Bounds on the magnetization curve of the mixed-spin (1/2, 3/2) Heisenberg antiferromagnet on the triangle-decorated kagome lattice, J = (1, 1/3)

Spins 1/2 (A sites) and 3/2 (B sites) sit on the infinite kagome lattice with an extra site joined to both ends of every bond. Its 2D cell has nine sites (A1 to A3, B1 to B6), and A2(0,1) is A2 shifted by (0,1) cells. Each cell's 18 bonds form two symmetry classes:
class 1, J₁ = 1: A1–A2, A1–A2(0,1), A1–A3, A1–A3(−1,1), A2–A3, A2–A3(−1,0) (original bonds, making a connected net)
class 2, J₂ = 1/3: A1–B1, A1–B3, A1–B4(−1,1), A1–B5, A2–B1(0,−1), A2–B2, A2–B3, A2–B6(−1,0), A3–B2, A3–B4, A3–B5, A3–B6 (making a connected net)
H = Σ J Sᵢ·Sⱼ − h Σ Sᶻᵢ counts each bond once, with ħ = 1. Bound the ground-state energy per site e at every h ≥ 0, and the field h* at which all spins become polarized.

Decimal bounds and ranges are rounded outwards (lower ends down, upper ends up). Gaps come from the rounded bounds.

Let c₁, c₂ be the mean of ⟨S·S⟩ over each class, and m that of ⟨Sᶻ⟩, which by site letter is m = (1/3)m(A) + (2/3)m(B). Then e = (2/3)c₁ + (4/9)c₂ − hm. A piece with total spin T has Tᶻ ≤ T, so any rising line under its levels, plotted against T, is an operator inequality in Tᶻ. Averaged over the piece's symmetry copies, it holds for these means in any state. S₁, S₂, … are a piece's spins as listed, and a sum of spins shares its letter with its quantum number.

The bond A1–A2 has levels −3/4, 1/4 at T = 0, 1, so c₁ ≥ max[−3/4, 2m(A) − 3/4].
The bond A1–B1 has levels −5/4, 3/4 at T = 1, 2, so c₂ ≥ max[−5/4, 2m(A) + 2m(B) − 13/4].
(a) On the triangle {A1, A2, A3}, T = S₁+S₂+S₃ gives S₁·S₂ + S₁·S₃ + S₂·S₃ = (1/2)T(T+1) − 9/8. Its lowest level for each T is −3/4, 3/4 at T = 1/2, 3/2, and Tᶻ averages to 3m(A). So
  3c₁ ≥ max[−3/4, (9/2)m(A) − 3/2].
(b) On the four-arm star {A1, B1, B3, B5, B4(−1,1)}, K = S₂+S₃+S₄+S₅ and T = S₁+K give S₁·K = (1/2)T(T+1) − (1/2)K(K+1) − 3/8. Its lowest level for each T is −1, −3/2, −2, −5/2, −3, −7/2, 3 at T = 1/2, 3/2, 5/2, 7/2, 9/2, 11/2, 13/2, and Tᶻ averages to m(A) + 4m(B). So
  4c₂ ≥ max[−7/2, (13/2)m(A) + 26m(B) − 157/4].
(c) On the braced square {A3, B3, A1, A2}, K = S₁+S₂, L = S₃+S₄ and T = K+L give K·L + 3S₃·S₄ = (1/2)T(T+1) + L(L+1) − (1/2)K(K+1) − 9/4. Its lowest level for each T is −5/4, −9/4, −9/4, 11/4 at T = 0, 1, 2, 3, and Tᶻ averages to 3m(A) + m(B). So
  5c₁ + 2c₂ ≥ max[−9/4, 15m(A) + 5m(B) − 49/4].

Minimizing e under these, with c₁ ≤ 1/4, c₂ ≤ 3/4, |m(A)| ≤ 1/2 and |m(B)| ≤ 3/2, gives a broken line:
h | optimal c₁, c₂ | optimal m(A), m(B) | e ≥
0 to 104/105 | −1/10, −7/8 | −1/4, 23/16 | −41/90 − (7/8)h
104/105 to 52/21 | −1/4, −1/2 | −1/13, 151/104 | −7/18 − (49/52)h
52/21 to 13/3 | −1/4, 1/36 | 1/6, 53/36 | −25/162 − (28/27)h
13/3 to 31/6 | −1/4, 5/24 | 1/6, 3/2 | −2/27 − (19/18)h
above 31/6 | 1/4, 3/4 | 1/2, 3/2 | 1/2 − (7/6)h
As e is concave in h, and its slope is at least −7/6, only the corners need proof, each by a positive combination of the inequalities:
  h = 0: e = (8/45)c₂ + (2/15)(5c₁ + 2c₂) ≥ −7/45 − 3/10 = −41/90
  h = 104/105: e = (104/945)(c₂ − 2m(A) − 2m(B)) + (8/945)(8c₂ − 13m(A) − 52m(B)) + (2/15)(5c₁ + 2c₂) ≥ −338/945 − 628/945 − 3/10 = −119/90
  h = 52/21: e = (52/189)(c₂ − 2m(A) − 2m(B)) + (2/3)c₁ + (4/189)(8c₂ − 13m(A) − 52m(B)) ≥ −169/189 − 1/6 − 314/189 = −49/18
  h = 13/3: e = (5/27)c₁ + (13/54)(2c₁ − 3m(A)) + (1/18)(8c₂ − 13m(A) − 52m(B)) ≥ −5/108 − 13/54 − 157/36 = −251/54
  h = 31/6: e = (5/9)(−m(B)) + (1/3)(2c₁ − 3m(A)) + (1/18)(8c₂ − 13m(A) − 52m(B)) ≥ −5/6 − 1/3 − 157/36 = −199/36

Trial states give upper bounds. In the cone state the spins have azimuth 0° at A1, 120° at A2, 240° at A3, 240° at B1, 0° at B2, 240° at B3, 120° at B4, 120° at B5, 0° at B6 in every cell, and one polar angle θ. So e ≤ −(1/4) sin²θ + (1/2) cos²θ − (7/6)h cos θ, which is least at cos θ = (7/9)h, up to 1.
State 1 has A1 and A2 down and the rest up: c₁ = −1/12, c₂ = −1/4 and m = 17/18, so e ≤ −1/6 − (17/18)h.
State 2 has A1 down and the rest up: c₁ = −1/12, c₂ = 1/4 and m = 19/18, so e ≤ 1/18 − (19/18)h.
State 3 has all spins up: c₁ = 1/4, c₂ = 3/4 and m = 7/6, so e ≤ 1/2 − (7/6)h.

The pieces are added one at a time below. Gaps are relative to 0.250, the size of the trial energy at h = 0. The last column is what the inequalities allow once e is at most the trial energy, before that is rounded.
h | e ≥ from bonds | with (a) | with (b) | with (c) | e ≤ | gap | m over its saturated value
0 | −1.056 | −0.723 | −0.556 | −0.456 | −0.250 (cone) | 82% | ≤ 0.86
1 | −1.889 | −1.556 | −1.431 | −1.332 | −1.111 (state 1) | 88% | 0.56 to 0.91
2 | −2.723 | −2.389 | −2.306 | −2.274 | −2.055 (state 2) | 88% | 0.68 to 0.94
3 | −3.612 | −3.297 | −3.266 | −3.266 | −3.111 (state 2) | 62% | 0.76 to 0.96
4 | −4.612 | −4.352 | −4.303 | −4.303 | −4.166 (state 3) | 55% | 0.81 to 1.00
5 | −5.612 | −5.408 | −5.352 | −5.352 | −5.333 (state 3) | 7.6% | 0.88 to 1.00

Above h = 31/6 the lower bound equals the polarized state's energy, so h* ≤ 31/6. The cone is lower than that state up to h = 9/7. Small tilts εu, with u = −1, 1, 0, 0, 0, 0, 0, 0, 0 on A1, A2, A3, B1, B2, B3, B4, B5, B6, do better. As Σ(uᵢ − uⱼ)² is 12 and 8 by class, they change a cell's energy by ε²/2 times hΣSᵢuᵢ² − ΣJSᵢSⱼ(uᵢ − uⱼ)² = h − 5, which is negative for h < 5. So 5.000 ≤ h* ≤ 5.167.